Raising a lower bound with batches of operators: two B–H σ bonds and one empty orbital of the molecule BSC#C with its B–H5 and B–H6 bonds stretched to 1.55 Å

The molecule C₂H₃BS (SMILES BSC#C, with its heavy atoms numbered from the left), with its B–H5 and B–H6 bonds stretched from 1.17 to 1.55 Å. We keep 4 electrons in 5 delocalized RHF/6-31G orbitals, named by their main parts, and freeze the other 32. Filled in the mean field: 1 = σ(B–H5) + σ(B–H6), 2 = σ(B–H5) − σ(B–H6). Empty: 3 = p(B), 4 = σ*(B–H5) + σ*(B–H6), 5 = σ*(B–H5) − σ*(B–H6).

Let a_p and b_p remove an up and a down electron from orbital p, and E_pq = a_p†a_q + b_p†b_q. Then H = Σ h_pq E_pq + ½ Σ (pq|rs) (E_pq E_rs − δ_qr E_ps) is defined by these rounded integrals, with h_pq = h_qp and (pq|rs) = (qp|rs) = (rs|pq). Any others are set to zero. That can drop small repulsion integrals, apart from their mean field, which we add to h. With that and the rounding, this H is only a model of the active space. Energies are in millihartree.
h11 = −1666, h22 = −1526, h33 = −1256, h44 = −1200, h55 = −1087, h14 = −119, h15 = 3, h25 = −63
(11|11) = 432, (11|22) = 399, (11|33) = 371, (11|44) = 431, (11|55) = 408, (22|22) = 401, (22|33) = 341, (22|44) = 403, (22|55) = 411, (33|33) = 448, (33|44) = 365, (33|55) = 383, (44|44) = 453, (44|55) = 421, (55|55) = 456
(12|12) = 130, (13|13) = 46, (14|14) = 99, (15|15) = 50, (23|23) = 13, (24|24) = 77, (25|25) = 95, (34|34) = 36, (35|35) = 15, (45|45) = 113
(11|14) = 45, (11|25) = 14, (22|14) = 2, (22|25) = 5, (33|14) = 91, (33|25) = 83, (44|12) = 5, (44|14) = 26, (44|15) = −3, (44|24) = −4, (44|25) = −8, (44|45) = 3, (55|12) = −3, (55|14) = 22, (55|24) = 3, (55|25) = 35, (55|45) = −4
(12|15) = −30, (12|24) = −70, (12|25) = 3, (12|45) = 113, (13|34) = 39, (14|24) = 3, (14|25) = 76, (14|45) = −3, (15|24) = 55, (15|25) = −2, (15|45) = −39, (23|35) = 12, (24|45) = −74, (25|45) = 2

E₀ is the lowest energy of this finite-basis H for N↑ = 2 up and N↓ = 2 down electrons. Write u_p = a_p†a_p and d_p = b_p†b_p for the occupations. ⟨H⟩ is linear in the moments, the expectation values of normal-ordered products, which make up the reduced density matrices (RDMs). As H is real, we can take the state to be real, so that a product and its adjoint have the same moment. We also average every state over exchanging up and down, so that ⟨d1⟩ = ⟨u1⟩ and so on. Minimizing ⟨H⟩ over all values of the moments that meet a chosen set of necessary conditions is a semidefinite program, and gives a lower bound (the variational 2-RDM method, or bootstrap).

The N-representability conditions that we impose are:
- Sum rules: ⟨(N↑ − 2)X⟩ = ⟨(N↓ − 2)X⟩ = 0, where X is 1, a_p†a_q or b_p†b_q.
- Box bounds: a product of occupations has a moment between 0 and 1, and any other moment is within ±0.5.
- ⟨A†A⟩ ≥ 0 for each single operator A that is a product of one or two creators or annihilators.
- The square O†O has ⟨O†O⟩ ≥ 0 for every real combination O of the operators in a chosen basis, so that their moment matrix ⟨A†B⟩ is positive semidefinite. It has a block for each way of changing N↑ and N↓, up to exchanging them: a†a (with b†b and 1), a†b, aa, ba, a†a†, a†b†, a and a†. Complete blocks give the P (pair), Q (hole pair) and G (particle–hole) conditions.

This H is small enough to diagonalize, so we do that first. To make a trial state, we take the main kets of the exact lowest state, and optimize and round their amplitudes. This trial state, which we don't normalize, gives an upper bound. In its kets, pq creates the singlet pair a_p†b_q† + a_q†b_p†, and pp creates a_p†b_p†.
ψ = 100|11 22⟩ − 9|11 44⟩ − 9|11 55⟩ − 9|22 44⟩ + 6|12 45⟩ − 5|22 33⟩ − 4|22 55⟩ + 2|44 55⟩ − |14 25⟩
Its energy is U ≈ −4261.126, and its correlation energy, counted from its first ket, is 46. The orbitals hold 1.96, 1.95, 0.00, 0.05 and 0.04 electrons. By the gap we mean U minus the lower bound, and by a gain or loss a rise or fall of the lower bound. We also solve with complete blocks beforehand, and use that bound and E₀ to judge our progress and decide when to stop.

We start from the 111 operators that come nearest to annihilating ψ, and add 5 by a quick search that, after each solve, takes the candidate with the highest estimated gain per operator. That gives this basis:
Block a†a: all but the constant, u1, u2, a3†a1, a3†a2, a4†a1, a4†a2, a5†a1, a5†a2, d1, d2, b3†b1, b3†b2, b4†b1, b4†b2, b5†b1 and b5†b2
Block a†b: all but a3†b1, a3†b2, a4†b1, a4†b2, a5†b1 and a5†b2
Block aa: all but a2a1
Block ba: all but b2a1 and b1a2
Block a†a†: all but a3†a4† and a3†a5†
Block a†b†: all but a3†b3†, a3†b4†, a3†b5†, a4†b3†, a4†b4†, a5†b3† and a5†b5†
Block a: a3, a4, a5
Block a†: a1†, a2†
The bound is then −4323.9.

For a large molecule, one solve for each operator is too slow, so here we add batches of up to 4. A candidate is an operator or small group that would give its block a negative eigenvalue at the minimizer, and its square is that of the lowest eigenvector. In each round we shortlist up to 80 candidates, by cheap estimates that use ψ. Choices are made before rounding, and ties or very near ties are broken arbitrarily. Gains, losses and computed bounds follow from the rounded gaps, so a very small gain or loss shows as zero. Moments, matrix entries, weights and other diagnostics are each rounded from unrounded values, so they can disagree in the last digits, or show as zero when small. Numbers are computed in floating point unless they are called proved. Proved bounds are rounded outwards, and the windows between them come from the printed numbers, as do percentages. By the minimizer we mean the optimal moments, taken near their analytic centre if they aren't unique.

If a square averages to −v at the minimizer, forcing it up to zero should raise the bound by about kv²/2, where k is its stiffness. A new operator often gains more than that, since it allows other squares too. One extra solve gives the stiffness of every square: 1/k = gᵀ(∇²Φ)⁻¹g, where g is the gradient of that average with respect to the independent moments, and Φ = −μ Σ log det is the interior-point solver's barrier, summed over the blocks and scalar inequalities, at the central path's point with μ = gap/200.

Candidates can overlap, if they push the minimizer the same way. With C_ij = g_iᵀ(∇²Φ)⁻¹g_j, the overlap of two is C_ij/√(C_ii C_jj), and a batch's joint estimate is the maximum of w·v − wᵀCw/2 over weights w ≥ 0. We fill batches in several ways: by violation per operator, by estimate per operator, by whatever adds most to the joint estimate per operator, and by estimate within each of the two most promising blocks, if that gives a full batch that is new. We then solve again for each batch and keep the best. The gains of single candidates and pairs are shown only for comparison, and the pairs are mostly those with the lowest and highest overlaps.

The dual solution is a certificate: it writes ⟨H⟩ as the bound plus nonnegative terms, such as weighted squares. A term's slack is its value in ψ, so the slacks add up to the gap and show where the bound, or ψ, falls short. In a tight certificate, an operator's square can therefore have a large weight only if the operator nearly annihilates ψ. A certificate's split into squares isn't unique, so squares that we quote in different places can come from different splits.

Round 1. The gap is 62.8.
Slack in each block or other part of the certificate, leaving out any that rounds to zero: box bounds 10, a†a 6, a†b 14, aa 1, ba 13, a†a† 5, a†b† 14.
Terms with most slack, taking at most one from each block: the square of a1†b2† + a2†b1† − 0.29 a2†b4† − 0.29 a4†b2† + … with weight 234 has 10; the square of b4a4 + 0.66 b5a5 + 0.44 b3a3 + 0.28 b1a1 + … with weight 337 has 10; the square of a1†b2 − 0.66 a2†b1 + 0.19 a2†b4 − 0.13 a4†b5 + … with weight 255 has 9.
The off-diagonal moments that lower the minimizer's energy most, relative to ψ, are ⟨a1†b2†b5a4⟩ = −0.21 (−0.07 in ψ; coefficient 304 in ⟨H⟩, counting every term with this moment), ⟨a1†b1†b4a4⟩ = −0.16 (−0.09 in ψ; coefficient 198 in ⟨H⟩), ⟨a2†b2†b5a5⟩ = −0.15 (−0.09 in ψ; coefficient 190 in ⟨H⟩) and ⟨a1†a2†a5a4⟩ = −0.13 (−0.01 in ψ; coefficient 84 in ⟨H⟩).
The candidates in any of the batches:
add | lowest eigenvector of the enlarged matrix | eigenvalue −v | eigenvector's square in ψ | k | kv²/2 | gain
a4†a1 | 0.8 b2†b4 + 0.4 a4†a1 + 0.3 b2†b5 + 0.2 b1†b4 + … | −0.26 | 0.16 | 960 | 32 | 15.8
a5†a2 | 0.8 b1†b5 − 0.4 a5†a2 − 0.3 b1†b4 − 0.2 b2†b5 + … | −0.26 | 0.15 | 460 | 16 | 12.7
b4†b1 | 0.8 a2†a4 + 0.4 b4†b1 + 0.3 a2†a5 + 0.2 a1†a4 + … | −0.26 | 0.16 | 960 | 32 | 15.8
a2a1 | a5a4 + 0.1 a2a1 + 0.1 a4a2 − 0.05 a5a1 + … | −0.018 | 0.017 | 14000 | 2.3 | 3.4
b2a1 | 0.6 b5a5 − 0.6 b4a4 − 0.5 b2a1 − 0.2 b5a4 + … | −0.40 | 0.20 | 460 | 37 | 25.7
b1a2 | 0.6 b5a5 − 0.6 b4a4 − 0.5 b1a2 − 0.2 b4a5 + … | −0.40 | 0.20 | 460 | 37 | 25.7
a4†b4† | 0.6 a1†b2† + 0.6 a2†b1† + 0.5 a4†b4† + 0.2 a1†b1† + … | −0.38 | 0.20 | 380 | 27 | 11.4
a5†b5† | 0.6 a1†b2† + 0.6 a2†b1† − 0.5 a5†b5† − 0.2 a2†b2† + … | −0.37 | 0.20 | 170 | 12 | 5.7
Some pairs of them:
one | other | overlap | gain from both
a4†a1 | b4†b1 | 1.00 | 17.6
a2a1 | a5†b5† | −0.01 | 9.9
b2a1 | b1a2 | 1.00 | 30.8
b2a1 | a5†b5† | 0.81 | 27.1
The batches:
filled by | candidates | sum of estimates | joint estimate | gain
most violated | b2a1; b1a2; a4†b4†; a5†b5† | 113 | 42 | 32.3
highest estimates | b2a1; b1a2; a4†a1; b4†b1 | 138 | 45 | 47.3
best joint estimate | b2a1; a4†a1; a2a1; a5†a2 | 87.3 | 46 | 39.6
We keep a4†a1, b4†b1, b2a1 and b1a2. The new certificate has a4†a1 in the square of a2†a5 + b2†b5 + 0.75 b1†b4 + 0.26 a4†a1 + …, with weight 80, and its cross terms with a4†a1 supply 42 of the coefficient 84 of ⟨a1†a2†a5a4⟩ in ⟨H⟩.

Round 2. The gap is 15.46.
Off the diagonal, the energy is lowered most by ⟨a2†b2†b5a5⟩ = −0.14 (−0.09 in ψ; coefficient 190 in ⟨H⟩), ⟨a1†b1†b4a4⟩ = −0.13 (−0.09 in ψ; coefficient 198 in ⟨H⟩), ⟨a1†b2†b5a4⟩ = −0.094 (−0.068 in ψ; coefficient 304 in ⟨H⟩) and ⟨a1†a2†a5a4⟩ = −0.06 (−0.01 in ψ; coefficient 84 in ⟨H⟩).
The candidates in any of the batches:
add | eigenvector | −v | in ψ | k | kv²/2 | gain
u1 | 0.6 b1†b4 + 0.5 a2†a5 + 0.4 b2†b5 + 0.008 u1 + … | −0.000066 | 0.016 | 140000 | <0.01 | 0.01
a3†a1 | b1†b3 + 0.1 a4†a3 + 0.09 a3†a1 + 0.07 a1†a3 + … | −0.0041 | 0.0015 | 16000 | 0.13 | 0.17
a4†a2 | 0.4 b2†b4 − 0.4 a2†a1 + 0.4 b1†b5 + 0.08 a4†a2 + … | −0.0026 | 0.0050 | 13000 | 0.04 | 0.29
a5†a2 | 0.7 b2†b5 + 0.5 b1†b4 + 0.4 a1†a4 + 0.2 a5†a2 + … | −0.026 | 0.013 | 19000 | 6.4 | 5.66
b3†b1 | a1†a3 + 0.1 b4†b3 + 0.09 b3†b1 + 0.07 b1†b3 + … | −0.0041 | 0.0015 | 16000 | 0.13 | 0.17
b5†b2 | 0.7 a2†a5 + 0.5 a1†a4 + 0.4 b1†b4 + 0.2 b5†b2 + … | −0.026 | 0.013 | 19000 | 6.4 | 5.66
a4†b4† | 0.8 a1†b1† + 0.4 a2†b2† − 0.3 a2†b5† + 0.1 a4†b4† + … | −0.012 | 0.0093 | 8500 | 0.61 | 0.61
a4†b4†, a5†b5† | 0.7 a2†b2† + 0.6 a1†b1† − 0.2 a2†b5† − 0.2 a5†b2† + … | −0.020 | 0.0030 | 9700 | 1.9 | 2.21
a5†b5† | 0.7 a2†b2† − 0.3 a2†b5† − 0.3 a5†b2† + 0.1 a5†b5† + … | −0.0067 | 0.010 | 11000 | 0.25 | 0.35
Some pairs of them:
one | other | overlap | gain from both
a3†a1 | b3†b1 | 1.00 | 0.18
a4†a2 | a5†a2 | −0.26 | 7.37
a5†a2 | b5†b2 | 1.00 | 6.78
b3†b1 | a5†b5† | −0.17 | 0.77
The batches:
filled by | candidates | sum of estimates | joint estimate | gain
most violated | a5†a2; b5†b2; a4†b4†; a5†b5† | 13.66 | 7.7 | 8.97
highest estimates | a5†a2; b5†b2; a4†b4†, a5†b5† | 14.7 | 8.6 | 8.97
best joint estimate | a5†a2; a4†b4†; a4†a2; u1 | 7.05 | 8.4 | 7.75
block a†a only | a5†a2; b5†b2; a3†a1; b3†b1 | 13.06 | 6.9 | 7.24
We keep a5†a2, b5†b2, a4†b4† and a5†b5†. To see why b2†b5 and a5†a2 go together, note that b2†b5|11 55⟩ = a5†a2|11 22⟩. These kets have amplitudes −9 and 100 in ψ, so they cancel in b2†b5 + 0.09 a5†a2. Its square averages to 0.0050 in ψ, against 0.013 for b2†b5 alone. The new certificate has a5†a2 in the square of b2†b5 + 0.89 a1†a4 + 0.88 b1†b4 + 0.19 a5†a2 + …, with weight 61, and its cross terms with a5†a2 supply 21 of the coefficient 84 of ⟨a1†a2†a5a4⟩ in ⟨H⟩.

Round 3. The gap is 6.49.
Slack by part: a†a 2.8, a†b 0.4, aa 0.4, ba 2.1, a†b† 0.8.
Terms with most slack: the square of b3a3 + 0.32 b4a4 + 0.13 b1a1 + 0.12 b4a1 + … with weight 349 has 1.3; the square of a1†a2 + b1†b2 + 0.96 a4†a5 + 0.96 b4†b5 + … with weight 28 has 1.0.
Off the diagonal, the energy is lowered most by ⟨a1†b1†b4a4⟩ = −0.119 (−0.088 in ψ; coefficient 198 in ⟨H⟩), ⟨a1†b2†b4a5⟩ = −0.085 (−0.059 in ψ; coefficient 220 in ⟨H⟩) and ⟨a2†b2†b5a5⟩ = −0.117 (−0.088 in ψ; coefficient 190 in ⟨H⟩).
The candidates in any of the batches:
add | eigenvector | −v | in ψ | k | kv²/2 | gain
a3†a1 | b1†b3 + 0.1 a4†a3 + 0.09 a3†a1 − 0.06 b3†b4 + … | −0.0070 | 0.0020 | 28000 | 0.69 | 0.93
a4†a2 | 0.7 b1†b5 + 0.5 b2†b4 + 0.4 a2†a4 + 0.08 a4†a2 + … | −0.0046 | 0.0057 | 58000 | 0.61 | 0.67
b3†b1 | a1†a3 + 0.1 b4†b3 + 0.09 b3†b1 − 0.06 a3†a4 + … | −0.0070 | 0.0020 | 28000 | 0.69 | 0.93
b4†b2 | 0.7 a1†a5 + 0.5 a2†a4 + 0.4 b2†b4 + 0.08 b4†b2 + … | −0.0046 | 0.0057 | 58000 | 0.61 | 0.67
a3†b1 | a1†b3 − 0.09 a3†b1 − 0.09 a4†b3 − 0.06 a3†b4 + … | −0.0052 | 0.0020 | 21000 | 0.28 | 0.31
a4†b1, a5†b2 | 0.7 a2†b5 + 0.7 a1†b4 − 0.1 a4†b1 − 0.1 a5†b2 + … | −0.021 | 0.0029 | 3300 | 0.73 | 0.81
a4†b2 | 0.8 a4†b5 + 0.5 a5†b4 + 0.3 a1†b2 − 0.008 a4†b2 + … | −0.000042 | 0.0014 | 400000 | <0.01 | 0.01
a3†b3† | 0.9 a1†b1† + 0.3 a2†b2† + 0.1 a4†b4† + 0.09 a3†b3† + … | −0.0080 | 0.0033 | 31000 | 1.0 | 1.11
Some pairs of them:
one | other | overlap | gain from both
a3†a1 | b3†b1 | 1.00 | 0.95
a3†a1 | a4†b1, a5†b2 | 0.06 | 1.46
a4†a2 | b4†b2 | 1.00 | 0.80
a3†b1 | a4†b1, a5†b2 | −0.05 | 1.05
The batches:
filled by | candidates | sum of estimates | joint estimate | gain
most violated | a4†b1, a5†b2; a3†b3†; a3†a1 | 2.42 | 1.7 | 2.09
highest estimates | a3†b3†; a3†a1; b3†b1; a4†a2 | 2.99 | 1.7 | 2.15
best joint estimate | a3†b3†; a4†a2; a4†b1, a5†b2 | 2.34 | 2.2 | 2.39
block a†a only | a3†a1; b3†b1; a4†a2; b4†b2 | 2.60 | 1.2 | 1.65
block a†b only | a4†b1, a5†b2; a3†b1; a4†b2 | 1.01 | 1.1 | 1.07
We keep a4†a2, a4†b1, a5†b2 and a3†b3†. Note that b2†b4|11 44⟩ = a4†a2|11 22⟩. These kets have amplitudes −9 and 100 in ψ, so they cancel in b2†b4 + 0.09 a4†a2. Its square averages to 0.0038 in ψ, against 0.012 for b2†b4 alone.

Round 4. The gap is 4.10.
Off the diagonal, the energy is lowered most by ⟨a1†b1†b4a4⟩ = −0.101 (−0.088 in ψ; coefficient 198 in ⟨H⟩), ⟨a1†b2†b5a4⟩ = −0.077 (−0.068 in ψ; coefficient 304 in ⟨H⟩), ⟨a1†b1†b3a3⟩ = −0.069 (−0.048 in ψ; coefficient 92 in ⟨H⟩) and ⟨a2†b2†b5a5⟩ = −0.093 (−0.088 in ψ; coefficient 190 in ⟨H⟩).
The candidates in any of the batches:
add | eigenvector | −v | in ψ | k | kv²/2 | gain
u2 | 0.5 a2†a5 + 0.5 b2†b5 + 0.5 a1†a4 − 0.006 u2 + … | −0.000040 | 0.0012 | 1600000 | <0.01 | 0.01
a3†a1 | b1†b3 + 0.2 a4†a3 + 0.07 a3†a1 + 0.06 a1†a3 + … | −0.0028 | 0.00060 | 47000 | 0.18 | 0.25
a5†a1 | 0.7 b2†b4 + 0.6 b1†b5 + 0.2 a1†a5 + 0.06 a5†a1 + … | −0.0034 | 0.00079 | 260000 | 1.5 | 1.42
b3†b1 | a1†a3 + 0.2 b4†b3 + 0.07 b3†b1 + 0.06 b1†b3 + … | −0.0028 | 0.00060 | 47000 | 0.18 | 0.25
b4†b2 | 0.5 a2†a4 + 0.5 b2†b4 + 0.5 a1†a5 + 0.06 b4†b2 + … | −0.0014 | 0.0043 | 280000 | 0.27 | 0.20
b4†b2, b5†b1 | 0.7 a2†a4 + 0.6 a1†a5 + 0.3 b1†b5 + 0.3 b2†b4 + … | −0.0038 | 0.00091 | 300000 | 2.2 | 1.46
Some pairs of them:
one | other | overlap | gain from both
u2 | a5†a1 | −0.20 | 1.44
u2 | b4†b2, b5†b1 | −0.26 | 1.48
a3†a1 | b3†b1 | 1.00 | 0.26
a5†a1 | b4†b2, b5†b1 | 0.85 | 1.49
The batches:
filled by | candidates | sum of estimates | joint estimate | gain
most violated | a5†a1; a3†a1; b3†b1; b4†b2 | 2.13 | 1.6 | 1.60
highest estimates | a5†a1; b4†b2, b5†b1; a3†a1 | 3.88 | 2.2 | 1.65
best joint estimate | a5†a1; b4†b2, b5†b1; u2 | 3.7 | 2.3 | 1.52
We keep a3†a1, a5†a1, b4†b2 and b5†b1. Note that b1†b3|22 33⟩ = a3†a1|11 22⟩. These kets have amplitudes −5 and 100 in ψ, so they cancel in b1†b3 + 0.05 a3†a1. Its square averages to 0.000059 in ψ, against 0.0024 for b1†b3 alone. The new certificate has a3†a1 in the square of b1†b3 + 0.85 a4†a3 − 0.28 b3†b4 + 0.07 a3†a1 + …, with weight 88.

With 16 operators added, the bound is −4263.575 and the gap is 2.449. We stop here, because little is left to gain in this way.

To judge what completing one block would gain, we can add up kv²/2 over the negative eigenvectors that it would have at the last minimizer:
block | lowest eigenvalue | Σ kv²/2 | gain
a†a | −0.00094 | 0.051 | 0.127
a†b | −0.0018 | 0.10 | 0.202
aa | −0.0000032 | <0.001 | 0.000
a†a† | 0.0022 | 0 | 0.000
a†b† | 0 | 0 | 0.000
Completing every block, which gives all of P, Q and G, would leave a gap of 2.186. Adding the T1 and T2 conditions as well, ⟨O†O + OO†⟩ ≥ 0 for every cubic O, would leave 0.456.

The sum-of-squares certificate for the conditions that we chose, rounded to rational numbers and verified in exact arithmetic, proves E₀ ≥ −4263.576. These are some of its main squares:
weight | operator | slack
235 | a4a2 + 0.98 a5a1 + 0.08 a5a4 + 0.04 a4a1 | 0.18
171 | b2†b5 + 0.95 b1†b4 + 0.69 a2†a5 + 0.63 a1†a4 + … | 0.16
146 | b2†b4 + 0.81 b1†b5 + 0.67 a2†a4 + 0.5 a1†a5 + … | 0.15
125 | b5a5 + 0.67 b4a4 + 0.15 b2a2 + 0.1 b1a1 + … | 0.02
117 | a1†b1† + 0.8 a2†b2† + 0.17 a4†b4† + 0.11 a5†b5† + … | 0.14
91 | a1†a4 + 0.97 a2†a5 + 0.61 d3 − 0.43 u3 + … | 0.03
Since a5a4 takes an electron from the nearly empty orbital 5, it nearly annihilates ψ, and its square averages to only 0.0005 there.

With the trial state, we have proved −4263.576 ≤ E₀ ≤ −4261.126, a window of 2.450, or 5.3% of ψ's correlation energy. Our earlier diagonalization gave E₀ ≈ −4261.579, so the lower bound is off by 1.997 and the upper by 0.453.